Bottom of the lowest band, from local energies, in a body-centred tetragonal lattice with space group I422

A particle in the infinite continuum has H = −∇² + V, where

V = 2.5 C₁ + C₂
C₁ = cos x cos z + cos y cos z
C₂ = sin 2x sin y sin z − sin x sin 2y sin z

The coordinates are the phases bᵢ·r of the conventional cell's reciprocal basis, so ∇² = ∂x² + ∂y² + 0.25∂z², with energies in units of ħ²b₁²/2m. Reciprocal vectors G = (h, j, l) have integer entries with h + j + l even, and |G|² = h² + j² + 0.25l². Bound the least energy E₀, which is measured from V's mean.

Bounds are rounded outwards (lower ones down, upper ones up). Percentages come from the printed numbers.

Term by term V ≥ −(2.5×2 + 1×2) = −7, and subdividing the cell proves V ≥ v = −5.01. To improve on E₀ ≥ −5.01, write H = (∇ + ∇S)†·(∇ + ∇S) + ε, with S real and periodic. Here ε = V + ∇²S − |∇S|² is the local energy of exp(−S). The first term is nonnegative and annihilates exp(−S), so min ε ≤ E₀ ≤ max ε (Barta).

Build S from C₁ and C₂. Each symmetrized wave C below has −∇²C = tC, so its coefficient in ∇Cᵢ·∇Cⱼ is that in CᵢCⱼ times (tᵢ + tⱼ − t)/2.

wave | t | size at most
C₁ | 1.25 | 2
C₂ | 5.25 | 2
C₃ = cos 2z | 1 | 1
C₄ = cos x cos y | 2 | 1
C₅ = cos x cos y cos 2z | 3 | 1
C₆ = cos 2x + cos 2y | 4 | 2
C₇ = cos 2x cos 2z + cos 2y cos 2z | 5 | 2
C₈ = cos 3x cos y + cos x cos 3y | 10 | 2
C₉ = cos 3x cos y cos 2z + cos x cos 3y cos 2z | 11 | 2
C₁₀ = sin 3x sin y sin 2z − sin x sin 3y sin 2z | 11 | 2
C₁₁ = cos 4x + cos 4y | 16 | 2
C₁₂ = cos 4x cos 2z + cos 4y cos 2z | 17 | 2
C₁₃ = cos 3x cos 3y | 18 | 1
C₁₄ = cos 3x cos 3y cos 2z | 19 | 1
C₁₅ = cos 4x cos 2y + cos 2x cos 4y | 20 | 2
C₁₆ = cos 4x cos 2y cos 2z + cos 2x cos 4y cos 2z | 21 | 2

C₁² = 1/2 + (1/2) C₃ + C₄ + C₅ + (1/4) C₆ + (1/4) C₇, so |∇C₁|² = 5/8 + (3/8) C₃ + (1/4) C₄ − (1/4) C₅ − (3/16) C₆ − (5/16) C₇
C₁C₂ = (1/4) C₁₀, so ∇C₁·∇C₂ = −(9/16) C₁₀
C₂² = 1/4 − (1/4) C₃ − (1/4) C₄ + (1/4) C₅ − (1/8) C₆ + (1/8) C₇ + (1/4) C₈ − (1/4) C₉ − (1/8) C₁₁ + (1/8) C₁₂ − (1/4) C₁₃ + (1/4) C₁₄ + (1/8) C₁₅ − (1/8) C₁₆, so |∇C₂|² = 21/16 − (19/16) C₃ − (17/16) C₄ + (15/16) C₅ − (13/32) C₆ + (11/32) C₇ + (1/16) C₈ + (1/16) C₉ + (11/32) C₁₁ − (13/32) C₁₂ + (15/16) C₁₃ − (17/16) C₁₄ − (19/32) C₁₅ + (21/32) C₁₆

For S = s₁C₁ + s₂C₂, ε has mean −0.625 s₁² − 1.3125 s₂², and its terms include C₁ times 2.5 − 1.25 s₁ and C₂ times 1 − 5.25 s₂.

The coefficients 2 and 4/21 would make ∇²S cancel V. Tuned for a term-by-term estimate, S = 0.41 C₁ + 0.19 C₂ gives
ε = −0.15244375 + 1.9875 C₁ + 0.0025 C₂ − 0.02016875 C₃ − 0.00366875 C₄ + 0.00818125 C₅ + 0.046184375 C₆ + 0.040121875 C₇ − 0.00225625 C₈ − 0.00225625 C₉ + 0.0876375 C₁₀ − 0.012409375 C₁₁ + 0.014665625 C₁₂ − 0.03384375 C₁₃ + 0.03835625 C₁₄ + 0.021434375 C₁₅ − 0.023690625 C₁₆.
The waves add up to at most 4.586 in size, so E₀ ≥ −4.74.

Tuned for the true minimum, S = 0.95 C₁ + 0.21 C₂ gives
ε = −0.62194375 + 1.3125 C₁ − 0.1025 C₂ − 0.28606875 C₃ − 0.17876875 C₄ + 0.18428125 C₅ + 0.187134375 C₆ + 0.266871875 C₇ − 0.00275625 C₈ − 0.00275625 C₉ + 0.2244375 C₁₀ − 0.015159375 C₁₁ + 0.017915625 C₁₂ − 0.04134375 C₁₃ + 0.04685625 C₁₄ + 0.026184375 C₁₅ − 0.028940625 C₁₆.
Subdivision proves −2.76 ≤ ε ≤ 2.7 everywhere.

Since min ε is concave in S, it can be maximized numerically, and then proved by subdivision. The listed waves join S in order of their terms' sizes in the last ε above. The shortfall is measured from the upper end of −2.2309 ≤ E₀ ≤ −2.2308, which Ritz's method and a Schur complement give in 491 fully symmetric functions (the ground state is positive, so it has that symmetry).

waves in S | rounded coefficients of C₁, C₂ | E₀ ≥ | relative shortfall | time
C₁ and C₂ | 0.95, 0.22 | −2.76 | 24% | 0.1 s
+ C₇, C₁₀ | 1.2, 0.12 | −2.53 | 13% | 0.9 s
+ C₃, C₅, C₆ | 1.3, 0.07 | −2.37 | 6.2% | 0.6 s
+ C₄, C₁₃, C₁₄, C₁₅, C₁₆ | 1.3, 0.09 | −2.35 | 5.3% | 0.9 s
+ C₈, C₉, C₁₁, C₁₂ | 1.3, 0.11 | −2.323 | 4.1% | 0.9 s
+ 16 more from the previous row's ε | 1.5, 0.13 | −2.265 | 1.5% | 1.7 s

Second-order perturbation theory gives −2.5²×(1/2)/1.25 − 1²×(1/4)/5.25 ≈ −2.548, which is provably too low, by about 14% of |E₀|.

Scale V by λ, and compare the first row's bound and relative shortfall with those of the Schur complement on the 11 functions of least t, which lowers λV among the rest to a floor proved afresh for each λ. Barta's bounds use the unrounded coefficients.

λ | E₀ at most | floor of λV | rounded coefficients in S | Barta | Schur
0.25 | −0.1666663 | −1.26 | 0.38, 0.039 | −0.367 (120%) | −0.1666738 (0.0045%)
1 | −2.2308 | −5.01 | 0.95, 0.22 | −2.76 (24%) | −2.249 (0.82%)
4 | −14.18 | −20.1 | 2.1, 0.10 | −14.99 (5.7%) | −17.1 (21%)
16 | −68.1 | −80.1 | 4.3, 0.07 | −69.5 (2.1%) | −86.6 (27%)

Barta's bound is the higher only at λ = 4 and 16.